Gap of an Ising-like XXZ ferromagnet on the tetragonal lattice

Spins ½ sit on the tetragonal lattice (each site has 4 in-plane bonds and 2 interlayer bonds). H sums a term h over the bonds: P + 2Q on in-plane bonds and (1/2)P + Q on interlayer bonds, where P projects on |↑↑⟩ − |↓↓⟩ and Q on the singlet. Bound the least nonzero level Δ in the limit of large tori.

All bounds are rounded outwards (lower ones down, upper ones up). The percentage width comes from the printed bounds.

In Pauli matrices, h = 3/4 − (3/4)XX′ − (1/4)YY′ − (1/4)ZZ′ on in-plane bonds and h = 3/8 − (3/8)XX′ − (1/8)YY′ − (1/8)ZZ′ on interlayer bonds. The two uniform products of |↑⟩ ± |↓⟩ have zero energy, and overlap by 0 per site.

Upper bounds. Call one ground state's spin 0 and the orthogonal spin 1. Then h on in-plane bonds gives 01 the energy 3/2, with amplitude −1/2 for 01 ↔ 10; h on interlayer bonds gives 01 the energy 3/4, with amplitude −1/4 for 01 ↔ 10. Waves of a few flips become orthogonal to both ground states on large tori. One flip spread evenly over all sites costs 4 × 1 + 2 × 1/2 = 5.

Lower bounds come from H² ≥ γH. In H², products of disjoint bonds are ≥ 0, and adjacent ones obey {h,h′} ≥ −c(h + h′), with c set by the worse parity sector of three spins:
in-plane then in-plane, on ↑↑↑, ↓↓↑, ↓↑↓, ↑↓↓: h + h′ = [[2,−1,0,−1], [−1,3,−2,0], [0,−2,4,−2], [−1,0,−2,3]]/2, {h,h′} = [[2,−3,4,−3], [−3,4,−6,5], [4,−6,8,−6], [−3,5,−6,4]]/4, c = 1/6
in-plane then interlayer, on ↑↑↑, ↓↓↑, ↓↑↓, ↑↓↓: h + h′ = [[3,−2,0,−1], [−2,4,−2,0], [0,−2,6,−4], [−1,0,−4,5]]/4, {h,h′} = [[2,−3,4,−3], [−3,4,−6,5], [4,−6,8,−6], [−3,5,−6,4]]/8, c = (−16 + √418)/36 ≤ 0.124
interlayer then interlayer, on ↑↑↑, ↓↓↑, ↓↑↓, ↑↓↓: h + h′ = [[2,−1,0,−1], [−1,3,−2,0], [0,−2,4,−2], [−1,0,−2,3]]/4, {h,h′} = [[2,−3,4,−3], [−3,4,−6,5], [4,−6,8,−6], [−3,5,−6,4]]/16, c = 1/12
Also h ≤ h² ≤ 2h on in-plane bonds and (1/2)h ≤ h² ≤ h on interlayer bonds. So the weakest bonds, the interlayer ones, are left with γ = 1/2 − 8 × 0.124 − 2 × 1/12 ≈ −0.66, which proves nothing.

Knabe's argument squares the star of bonds at each site, which counts each adjacent pair once and each h² twice. The star of 6 has gap ≥ 0.727. Then the weakest bonds, the in-plane ones, are left with γ = 0.727 + 0.727 − 2 ≈ −0.55, which proves nothing.
The squares of bonds have gap ≥ 1.399 (a root of 2x³ − 18x² + 47x − 36) or 2. Square each instead, correct the count of h², and pay c for the adjacent pairs left over. Then the weakest bonds, the in-plane ones, are left with γ = 2 × 1.399 + 2 × 2 − 6 − 2 × 1/6, and Δ ≥ 0.464.

A semidefinite program instead splits H² − γH, sharing out its nearby products and each P and Q among clusters so that every cluster's operator is ≥ 0:
clusters added | shapes so far | unknown weights | Δ ≥ | seconds
three connected sites | 4 | 10 | none | 0.02
a site with its neighbours and all their mutual bonds | 5 | 18 | 0.650 | 0.1
loops of 4 sites | 7 | 29 | 3.33 | 0.1
all connected sets of 4 | 21 | 125 | 3.48 | 0.3
all connected sets of 5 | 80 | 839 | 3.70 | 2
two loops with a common bond, up to 7 sites | 85 | 918 | 4.99991 | 2
Without the products of disjoint bonds, the last row would give 0.667.

So 4.99991 ≤ Δ ≤ 5, a width of 0.0018% of the upper bound.